Choosing moments to bound the energy of two tetrahedra that share a corner in the extended Hubbard model

The seven sites have one orbital each, and the 12 bonds are 1–2–3–4, 5–6–7, 1–3, 1–4, 1–5, 1–6, 1–7, 2–4 and 5–7. The Hamiltonian is H = −t Σ hᵢⱼ + U Σ nᵢ↑nᵢ↓ + V Σ (nᵢ − 1)(nⱼ − 1), where hᵢⱼ = Σσ (c†ᵢσ cⱼσ + h.c.) hops along a bond. Here t = −1, U = 4 and V = 1.5 on the bonds, so energies are in units of |t|.

E₀ is the lowest energy of this finite lattice model with nine electrons. Which of 11 families of constraints raise a lower bound on it most cheaply?

Bounds are rounded outwards (lower ones down, upper ones up). Unless stated otherwise, gaps and percentages come from the printed numbers.

The one-electron levels are −1.646, −1 (four times), 2 and 3.646, so nine free electrons leave an open shell, with seven in the four orbitals at −1, at a total of −10.29. With the interaction, the best determinant found gives E₀ ≤ 0.07165, and a Lanczos vector of spin 1/2 over 735 determinants gives E₀ ≤ −0.25811. Their difference, 0.32976, serves as the correlation energy.

A ground state chosen with total Sᶻ = ½ makes the matrix ⟨A†B⟩ positive semidefinite for A, B in any list of operators, and has ⟨A†(Σnᵢ − 9)⟩ = ⟨A†(Sᶻ − ½)⟩ = 0, so the least ⟨H⟩ under these conditions is a lower bound. The first list has 1, cᵢσ, nᵢ, nᵢ↑nᵢ↓, cᵢ↑cᵢ↓, the spins Sᵢ and their adjoints. Averaging over the 72 permutations of the sites that preserve H leaves 39 unknown moments, and the bound is −2.00001. No state has the optimal moments found. They make site 1 empty, single and double with probabilities p₀ = 0.000, p₁ = 1.000 and p₂ = 0.000, for which Cauchy–Schwarz limits √(⟨h₁₂⟩² + ⟨h₁₃⟩² + ⟨h₁₄⟩² + ⟨h₁₅⟩² + ⟨h₁₆⟩² + ⟨h₁₇⟩²) to √(8p₁)(√p₀ + √p₂) = 0.00, yet they have √(0.667² + 0.667² + 0.667² + 0.667² + 0.667² + 0.667²) = 1.63.

At site 2 the equations of motion are
  [c₂↑, H] = c₁↑ + c₃↑ + c₄↑ + 4n₂↓c₂↑ + φc₂↑,
  [n₂↓c₂↑, H] = 4n₂↓c₂↑ + φn₂↓c₂↑ + (n₂↓c₁↑ − S⁻₂c₁↓ + c†₁↓c₂↑c₂↓) + (n₂↓c₃↑ − S⁻₂c₃↓ + c†₃↓c₂↑c₂↓) + (n₂↓c₄↑ − S⁻₂c₄↓ + c†₄↓c₂↑c₂↓),
where φ = 1.5(n₁ − 1) + 1.5(n₃ − 1) + 1.5(n₄ − 1) is the potential of the other sites.
They suggest some of these 11 candidates, each taken together with adjoints, spin-rotated images and i ↔ j:
- Hubbard operators: nᵢ↓cᵢ↑ on the 7 sites
- bond hops: c†ᵢσ cⱼσ′ on the 12 bonds
- bond pairs: cᵢσ cⱼσ′ on the 12 bonds
- spin-dressed electrons: Sᶻᵢcⱼ↑ + S⁻ᵢcⱼ↓ on the 12 bonds
- charge-dressed electrons: nᵢcⱼ↑ on the 12 bonds
- pair-dressed holes: c†ⱼ↓cᵢ↑cᵢ↓ on the 12 bonds
- spin-3/2 operators: S⁺ᵢcⱼ↓ on the 12 bonds
- assisted hops: Σσ (nᵢ,−σ − ½)c†ᵢσ cⱼσ on the 12 bonds
- distant charge dressings: nᵢcₖ↑ on the 9 pairs i, k two bonds apart
- three-site operators: the spin-½ parts of c†cc, one factor per site, on the 17 connected triples
- two-site density matrices: ρ ⪰ 0 on the 12 bonds

Each round tries every candidate left. The table gives the share of the remaining gap that it closes, and in brackets the moments that it adds. Of those that close at least 2% and a third of the round's largest share, the best per added moment is kept. A row ends when its family is kept. We stop after six rounds. Figures for sets whose bounds aren't printed use unrounded values.

candidate | round 1 | round 2 | round 3 | round 4 | round 5 | round 6
Hubbard operators | 79% (14)
bond hops | 95% (65) | 88% (59)
bond pairs | 67% (39) | 36% (33) | 63% (6)
spin-dressed electrons | 0% (60) | 53% (60) | 72% (42) | 54% (42) | 44% (42) | 56% (59)
charge-dressed electrons | 22% (57) | 45% (53) | 31% (37) | 58% (37) | 49% (37) | 59% (52)
pair-dressed holes | 37% (49) | 17% (57) | 36% (38) | 62% (36) | 57% (36)
spin-3/2 operators | 0% (86) | 9% (87) | 26% (64) | 29% (64) | 37% (64) | 52% (80)
assisted hops | 27% (69) | 1% (58) | 85% (81) | 77% (81) | 74% (81) | 67% (69)
distant charge dressings | 10% (20) | 11% (22) | 2% (16) | 6% (16) | 1% (16) | 14% (32)
three-site operators | 0% (210) | 2% (248) | 72% (199) | 86% (193) | 81% (193) | 78% (227)
two-site density matrices | 54% (10) | 13% (0) | 28% (0) | 30% (0)

round | added | moments | largest block | seconds for the kept set | E₀ ≥ | gap/correlation energy
1 | Hubbard operators | 53 | 8 | 0.04 | −0.61925 | 110%
2 | bond hops | 112 | 22 | 0.1 | −0.30144 | 13%
3 | bond pairs | 118 | 22 | 0.2 | −0.27399 | 4.8%
4 | two-site density matrices | 118 | 22 | 0.2 | −0.26930 | 3.4%
5 | pair-dressed holes | 154 | 22 | 0.3 | −0.26296 | 1.5%
6 | charge-dressed electrons | 206 | 22 | 0.4 | −0.26012 | 0.61%

The spin-dressed electrons work together with the Hubbard operators: they raise the bound by under 0.001 in round 1, but by 0.190 in round 2. Once the Hubbard operators are in, the gain from bond hops falls from 1.659 to 0.31781. Leaving one family out of the final set multiplies its gap by 4.8 (Hubbard operators), 8.2 (bond hops), 6.3 (bond pairs), 1.05 (two-site density matrices), 2.9 (pair-dressed holes) and 2.4 (charge-dressed electrons).

Here are some uncertified moments of the optima found, beside the symmetry-averaged trial state's.

moment | round 1 | round 2 | round 6 | trial state
⟨n₁⟩ | 1.103 | 0.815 | 0.724 | 0.722
⟨n₂⟩ | 1.316 | 1.364 | 1.379 | 1.380
⟨n₁↑n₁↓⟩ | 0.227 | 0.060 | 0.003 | 0.002
⟨n₂↑n₂↓⟩ | 0.361 | 0.417 | 0.434 | 0.435
⟨h₁₂⟩ | −0.737 | −0.456 | −0.372 | −0.369
⟨h₂₃⟩ | −0.865 | −1.117 | −1.191 | −1.193

The mean occupations per one-electron orbital, each rounded on its own, are:

level | round 1 | round 2 | round 6 | trial state
−1.646 | 1.838 | 1.211 | 1.022 | 1.016
−1.000 | 1.749 | 1.923 | 1.975 | 1.976
2.000 | 0.125 | 0.069 | 0.051 | 0.052
3.646 | 0.042 | 0.029 | 0.029 | 0.027

With the multipliers checked in interval arithmetic, the families kept give −0.26012 ≤ E₀ ≤ −0.25811. For other values of V, here is the bracket with the first list and Hubbard operators, and the share of it that one more family closes.

V | 0 | 0.5 | 1 | 2 | 4
E₀ ≤ | 0.093 | 0.176 | 0.148 | −0.745 | −3.645
E₀ ≥ | −0.379 | −0.399 | −0.474 | −1.035 | −4.373
bond hops | 53% | 53% | 54% | 94% | 90%
bond pairs | 16% | 39% | 29% | 51% | 80%
spin-dressed electrons | 72% | 51% | 39% | 31% | 9%
charge-dressed electrons | 18% | 19% | 22% | 77% | 88%
pair-dressed holes | 29% | 19% | 13% | 19% | 0%
spin-3/2 operators | 10% | 10% | 7% | 6% | 1%
assisted hops | 6% | 2% | 1% | 21% | 30%
distant charge dressings | 2% | 4% | 6% | 25% | 40%
three-site operators | 7% | 3% | 2% | 12% | 8%
two-site density matrices | 41% | 28% | 18% | 23% | 26%